Quantum Max Cut on a graph with 7 vertices and 15 edges

On 7 qubits, hᵢⱼ = (1 − SWAPᵢⱼ)/2 projects on a singlet. Bound the top eigenvalue λ of Σ hᵢⱼ over the 15 edges 1–2, 1–4, 1–5, 1–6, 2–3, 2–5, 2–7, 3–4, 3–5, 3–6, 4–5, 4–7, 5–6, 5–7, 6–7.

Bounds are rounded outwards (lower ones down, upper ones up). Percentages come from the printed bounds, and the share of λ that the matching achieves is rounded down.

Any state's score bounds λ from below. A maximum cut, {1,3,5,7} | {2,4,6}, misses 1–5, 3–5, 5–7, and scores 12/2 as a product state. Singlets on the matching 1–6, 2–7, 3–4 leave 1/4 on the other edges, and score 3 + 12/4 = 6.

From above, a star of d edges has Σh ≤ (d+1)/2, so the positive parts of 2⟨h⟩ − 1 form a fractional matching. Its dual, yᵢ + yⱼ ≥ 1 with y = 1/2 on every vertex, gives λ ≤ (15 + 3.5)/2 = 9.25.

Squares of Hermitian operators are nonnegative, and expand by h² = h and {hᵢⱼ, hᵢₖ} = (hᵢⱼ + hᵢₖ − hⱼₖ)/2. Images are under the 72 symmetries generated by (4 6), (1 2)(3 4)(6 7) and (1 4 3 2)(6 7).
  (9 − 4(h₁₂ + h₁₄ + h₁₅ + h₁₆))² = 81 − 32(h₁₂ + h₁₄ + h₁₅ + h₁₆) − 8(h₂₄ + h₂₅ + h₂₆ + h₄₅ + h₄₆ + h₅₆), weight 3, 6 images
  (7 − 3(h₁₅ + h₂₅ + h₃₅ + h₄₅ + h₅₆ + h₅₇))² ≤ 49 − 10.5(h₁₅ + h₂₅ + h₃₅ + h₄₅ + h₅₆ + h₅₇) − 4.5(h₁₂ + h₁₄ + h₁₆ + h₂₃ + h₂₇ + h₃₄ + h₃₆ + h₄₇ + h₆₇) (non-edges dropped), weight 4
The weighted sum is ≥ 0, with constant 6×3×81 + 4×49 = 1654. Dropping non-edges, each coefficient of −h should reach 210:
  9 edges like 1–2: 2×3×32 + 4×4.5 = 210
  1–5, 2–5, 3–5, 4–5, 5–6, 5–7: 3×32 + 3×3×8 + 4×10.5 = 210
So λ ≤ 1654/210 < 7.8762.

Diagonalization certifies 7.49999 ≤ λ ≤ 7.50001. Measured from the lower end, the stars are 23% off and these squares 5.0%. At level k of a hierarchy, a semidefinite program finds the best sum of squares of degree-k polynomials in Paulis or swaps:
  Pauli level 1 (3 moments): λ ≤ 10.8751, 45% off
  swap level 1 (9 moments): λ ≤ 7.6669, 2.2% off
  Pauli level 2 (9 moments): λ ≤ 7.6651, 2.2% off
  swap level 2 (14 moments, 0.1 s): λ ≤ 7.50001, <0.001% off

Uncertified ⟨h⟩ at swap level 1 (in brackets, one of several top eigenstates, symmetrized), for one edge of each symmetry class: 0.64 (0.62) on 1–2, 0.32 (0.33) on 1–5. The relaxation puts 7.667 on the 21 pairs within {1…7}, where a total spin ≥ 1/2 allows (7 − 1)(7 + 3)/8 = 7.5. That constraint alone gives 7.50001, closing over 99% of the gap.

Total spin 7/2 scores 0. For each lower total spin S, the top eigenvalue, and its bound from swap level 1 with ⟨hS²⟩ = S(S+1)⟨h⟩ imposed:
  S = 5/2, irrep [6,1], dimension 7 − 1 = 6: 3.5; bound 3.501
  S = 3/2, irrep [5,2], dimension 21 − 7 = 14: 6; bound 6.001
  S = 1/2, irrep [4,3], dimension 35 − 21 = 14: 7.5; bound 7.501
Only S = 1/2 has a bound reaching λ.

By the printed squares alone, the matching achieves 6/7.8762 ≥ 76.1% of λ.